Rydberg blockade on a 20-site patch of the triangular lattice, at detuning Δ = 6

20 atoms sit on a triangular grid of spacing 1 (dots are empty):
 .   .   1   .
   2   3   .
 .   4   5   .
   6   7   8
 9  10  11  12
  13  14  15
 .  16  17   .
   .  18  19
 .  20   .   .
A radius of 1.3 blockades 39 pairs. No such pair may be doubly excited. In units of half the Rabi frequency, H = −Σ σˣᵢ − Δk on the allowed configurations, where k counts excited atoms and Δ = 6. Bound the lowest energy E₀.

Bounds, including those on Hψ/ψ, ⟨k⟩ and the cliques' levels, are rounded outwards (lower ones down, upper ones up) unless marked ≈. Widths come from the printed bounds.

Keeping the blockade only inside the cliques {1}, {2,3,4}, {5,7,8}, {6,9,10}, {11,12,15}, {13,14,16}, {17,18,19}, {20} enlarges the space, which can only lower the energy. Each clique is then a superatom whose drive grows as √size, with lowest level −(6 + √(36 + 4×3))/2 > −6.465 and −(6 + √(36 + 4×1))/2 > −6.163, so E₀ ≥ −6×6.465 − 2×6.163 = −51.116.

Off-diagonal elements are ≤ 0, so E₀ ≥ min Hψ/ψ for any ψ > 0 (Barta). The N(k) configurations with k excitations leave at most F(k) atoms free to be excited. Take ψ = 2.1ᵏ. Then Hψ/ψ (last column) is lowest for an excited set that leaves the most free:
k | N | such a set | its free atoms | F | −k/2.1 − 6k − 2.1F ≥
0 | 1 | {} | {1…20} | 20 | −42
1 | 20 | {1} | {2,4…20} | 18 | −44.28
2 | 151 | {1,2} | {5…20} | 16 | −46.56
3 | 554 | {1,2,20} | {5…17,19} | 14 | −48.83
4 | 1068 | {1,2,19,20} | {5…16} | 12 | −51.11
5 | 1108 | {1,2,5,19,20} | {6,9…16} | 9 | −51.29
6 | 625 | {1,2,5,6,19,20} | {11…16} | 6 | −51.46
7 | 186 | {1,2,5,6,12,19,20} | {13,14,16} | 3 | −51.64
8 | 24 | {1,2,5,6,11,13,17,20} | {} | 0 | −51.81
So this ψ gives E₀ ≥ −51.81. From above, ψ = 5.9ᵏ weights the rows by N×34.81ᵏ, mostly k = 6 (1.7%), k = 7 (17.9%) and k = 8 (80.3%). The unrounded weights give ⟨k⟩ ≥ 7.7839, so E₀ ≤ −(6 + 2/5.9)⟨k⟩ ≤ −49.34.

Now let ψ be any function of k. Barta gives E₀ ≥ −51.72 if every ratio r(k) = ψ(k+1)/ψ(k) has F(k)r(k) ≤ 51.72 − 6k − k/r(k−1). Rounding each down:
  r(0) = 51.72/20 → 2.586
  r(1) = (51.72 − 6 − 1/2.586)/18 → 2.518
  r(2) = (51.72 − 12 − 2/2.518)/16 → 2.432
  r(3) = (51.72 − 18 − 3/2.432)/14 → 2.32
  r(4) = (51.72 − 24 − 4/2.32)/12 → 2.166
  r(5) = (51.72 − 30 − 5/2.166)/9 → 2.156
  r(6) = (51.72 − 36 − 6/2.156)/6 → 2.156
  r(7) = (51.72 − 42 − 7/2.156)/3 → 2.157
and finally 51.72 − 48 − 8/2.157 ≈ 0.011 ≥ 0. This is a tridiagonal eigenproblem with squared off-diagonals (k+1)F(k) = 20, 36, 48, 56, 60, 54, 42, 24. Rayleigh's upper bound replaces F(k) by its mean (k+1)N(k+1)/N(k), giving 20, 2²×151/20 ≈ 30.2, 3²×554/151 ≈ 33.0, 4²×1068/554 ≈ 30.8, 5²×1108/1068 ≈ 25.9, 6²×625/1108 ≈ 20.3, 7²×186/625 ≈ 14.6, 8²×24/186 ≈ 8.26.

Or each excited atom brings its own factor:
atoms | neighbours | factor | true occupation ≈
1, 20 | 1: {3} | 6.01 | 0.97
2, 19 | 2: {3,4} | 3.63 | 0.97
9, 12 | 9: {6,10,13} | 2.13 | 0.35
3, 18 | 3: {1,2,4,5} | 0.16 | <0.0001
5, 16 | 5: {3,4,7,8} | 2.22 | 0.80
6, 15 | 6: {4,7,9,10} | 2.22 | 0.47
8, 13 | 8: {5,7,11,12} | 2.22 | 0.12
4, 17 | 4: {2,3,5,6,7} | 2.64 | 0.01
7, 14 | 7: {4,5,6,8,10,11} | 2.03 | 0.04
10, 11 | 10: {6,7,9,11,13,14} | 2.13 | 0.13
Of the 3737 configurations, none is worse than the first of these three:
  {1,2,7,9,12,14,19,20} excited, none free: −48 − 2/6.01 − 2/3.63 − 2/2.03 − 2/2.13 ≥ −50.808
  {1,2,5,6,11,13,17,20} excited, none free: −48 − 2/6.01 − 1/3.63 − 3/2.22 − 1/2.13 − 1/2.64 ≥ −50.808
  {1,2,5,6,12,13,17,20} excited, none free: −48 − 2/6.01 − 1/3.63 − 3/2.22 − 1/2.13 − 1/2.64 ≥ −50.808
So E₀ ≥ −50.808, against −51.81 with one factor.

Barta's and Rayleigh's bounds, each optimized separately, with parameters counted after symmetry and widths relative to the 1.9668 that driving provably gains below −48:
  ψ(k), from the two tridiagonal eigenvalues (8 parameters): [−51.7127, −49.3426], 121%
  a factor per excited atom (10 parameters): [−50.8058, −49.8955], 46%
  × a function of k (17 parameters): [−50.7628, −49.8957], 44%
  × a factor per free atom (25 parameters, 0.5 s): [−50.0738, −49.9596], 5.8%
  × pair factors at distance 2 in the blockade graph (48 parameters, 0.9 s): [−50.0267, −49.9625], 3.3%
  eigenvector (all 3737 configurations): [−49.9669, −49.9668]

With 48 parameters, the ψ found by minimizing ⟨H⟩ has min Hψ/ψ ≈ −60.04, while Barta's best ψ has ⟨H⟩ ≈ −49.9501.

Eigenvectors also give E₀ ≥ −48.0451 at Δ = 5.75 and −51.8942 at 6.25. By concavity in Δ, the ground state's ⟨k⟩ lies between 4(49.9668 − 48.0451) = 7.6868 and 4(51.8942 − 49.9668) = 7.7096. So a measurement finds one of the 24 maximum independent sets with probability ≥ ⟨k⟩ − 7 ≥ 0.6868 (numerically 0.74).